Local-energy lower bounds in the S sector of charges −2, −1, +3 with masses 2, 1, 12

Particles 1, 2 and 3 have charges −2, −1, +3 and masses 2, 1, 12, and move in continuous space. With ħ = 1,
H = p₁²/4 + p₂²/2 + p₃²/24 − 6/r₁ − 3/r₂ + 2/r₁₂,
where r₁ and r₂ are measured from particle 3 and p₃ = −p₁ − p₂.
The S sector has L = 0 and even parity. Its continuum starts at E∞ = −216/7, the 1s energy of the pair (1, 3), whose reduced mass is 12/7. Bound the bottom E₁ of its spectrum from below without knowing any higher level, with gaps relative to the binding energy B = E∞ − E₁.

Bounds and the final range are rounded outwards (lower ends down, upper ends up). Gaps come from the printed numbers.

Barta's inequality. Take φ = exp(−S), which needn't be normalizable. Writing ψ = φf gives ⟨H⟩ = ∫ |φ|² Σᵢ|∇ᵢf|²/(2mᵢ) + ⟨Hφ/φ⟩, so E₁ is at least the infimum of the local energy Hφ/φ = V + Σᵢ(ΔᵢS − |∇ᵢS|²)/(2mᵢ). The poles of the potential V cancel if S's slope in each distance is exactly that pair's reduced mass times its attraction, here (12/7) × 6, (12/13) × 3 and −(2/3) × 2. That gives S₀ = (72/7)r₁ + (36/13)r₂ − (4/3)r₁₂ and, with θᵢ the angle at particle i,
Hφ/φ = −9922/273 + (48/7) cos θ₁ + (48/13) cos θ₂ − (216/91) cos θ₃.
This is least on a straight line, since a stationary triangle would need all three cosines' coefficients to share a strict sign. With particle 1, 2 or 3 in the middle it is −11434/273, −9706/273 or −6394/273, so E₁ ≥ −11434/273. Dropping the repulsion and p₃² gives −40.5, which is better. From above, 140 Hylleraas terms give E₁ ≤ −31.3579, which sets the scale B ≈ 0.5008.

Cubic corrections. Take S = S₀ + P/(ℓ² + r₁² + r₂²) with ℓ = 0.3, where the cubic P leaves those slopes unchanged wherever two particles meet. Hφ/φ is concave in P, so the best P solves a convex problem. Its terms were dropped one at a time, always the one least missed on a sample of triangles. The table admits them in the reverse order, and gives the best bound so far:
term added | E₁ ≥ | gap/B
r₂(r₁² − r₁₂²) | −11434/273 | 21
r₁₂² | −38.69 | 15
r₁³ | −34.45 | 6.2
r₂³ | −34.19 | 5.7
[r₁r₂(r₁ + r₂ − r₁₂) + r₁₂(r₁² + r₂²)/2] | −34.1 | 5.5
r₁₂³ | −33.8 | 4.9
r₁(r₂² − r₁₂²) | −32.95 | 3.2
r₂² | −32.61 | 2.5
r₁² | −32.337 | 2.0
r₁₂(r₁² − r₂²) | −32.313 | 1.9
With all the terms, ℓ = 0.1 gives −32.54, ℓ = 0.6 gives −32.9 and ℓ = 1 gives −33.68.

Certificates. Clearing denominators turns Hφ/φ − E into a polynomial of degree 11, and its Bernstein coefficients are checked to be nonnegative on boxes of size and shape that cover all triangles, however large. With P's coefficients rounded, which can cost a little,
P = 0.28r₁₂² − 0.95r₂(r₁² − r₁₂²) proves E₁ ≥ −38.76;
P = 0.17r₁₂² − r₁³ − 0.73r₂(r₁² − r₁₂²) proves E₁ ≥ −34.49;
P = 0.348r₁² + 0.274r₂² + 0.084r₁₂² − 1.94r₁³ − 1.09r₂³ − 0.502r₁₂³ − 0.599r₁(r₂² − r₁₂²) − 1.28r₂(r₁² − r₁₂²) + 1.04[r₁r₂(r₁ + r₂ − r₁₂) + r₁₂(r₁² + r₂²)/2] proves E₁ ≥ −32.359. On a few triangles, the local energy of S₀ compares as follows with that for the last P, whose three parts use the unrounded slopes:
r₁, r₂, r₁₂ | Hφ/φ for S₀ | S's three slopes | V | terms linear in S | quadratic term | Hφ/φ
0.1, 0.2, 0.2 | −31.99 | 10.3, 2.87, −0.584 | −65.00 | 69.68 | −33.84 | −29.16
0.1, 0.2, 0.3 | −23.42 | 10.3, 3.18, −0.550 | −68.33 | 72.78 | −29.28 | −24.83
0.1, 0.5, 0.4 | −41.88 | 10.2, 1.82, 0.00770 | −61.000 | 63.474 | −33.966 | −31.492
0.2, 0.1, 0.1 | −35.55 | 9.63, 2.97, −0.930 | −40.00 | 45.81 | −33.13 | −27.32
0.2, 0.3, 0.4 | −27.81 | 9.64, 2.72, −0.268 | −35.0000 | 33.5254 | −29.0828 | −30.5574
0.4, 0.5, 0.1 | −41.88 | 9.33, 2.41, −0.968 | −1.00000 | 4.75236 | −33.26683 | −29.51447
0.5, 0.2, 0.4 | −32.70 | 8.34, 3.19, −0.498 | −22.000 | 24.624 | −25.987 | −23.363
0.6, 0.8, 1 | −29.28 | 8.74, 2.37, −0.00343 | −11.75 | 9.95 | −25.31 | −27.11

What holds the cubic bound down at ℓ = 0.3. The dual optimum (uncertified) is a distribution over the triangles where Hφ/φ is least. Each row merges nearby triangles and shows the heaviest:
weight | r₁, r₂, r₁₂
55% | 0.146, 0.552, 0.623
27% | infinitely large, as 0.04 : 1.00 : 1.00
9% | 0.130, 0.162, 0.032 (flat)
4% | 0.015, 0.355, 0.340 (flat)
4% | infinitely large, as 1.00 : 1.00 : ≈ 0 (flat)
1% | all others

Higher degrees. Take S = S₀ + P/(ℓ² + r₁² + r₂²)ⁿ, with P of degree 2n + 1 and ℓ from a coarse scan:
n | coefficients | ℓ | E₁ ≥ | gap/B | seconds
1 | 10 | 0.3 | −32.313 | 1.9 | 1
2 | 40 | 0.2 | −31.4548 | 0.19 | 7
3 | 98 | 0.2 | −31.3737 | 0.032 | 50
So −31.3737 ≤ E₁ ≤ −31.3579. The binding energy lies between 0.5007 and 0.5166.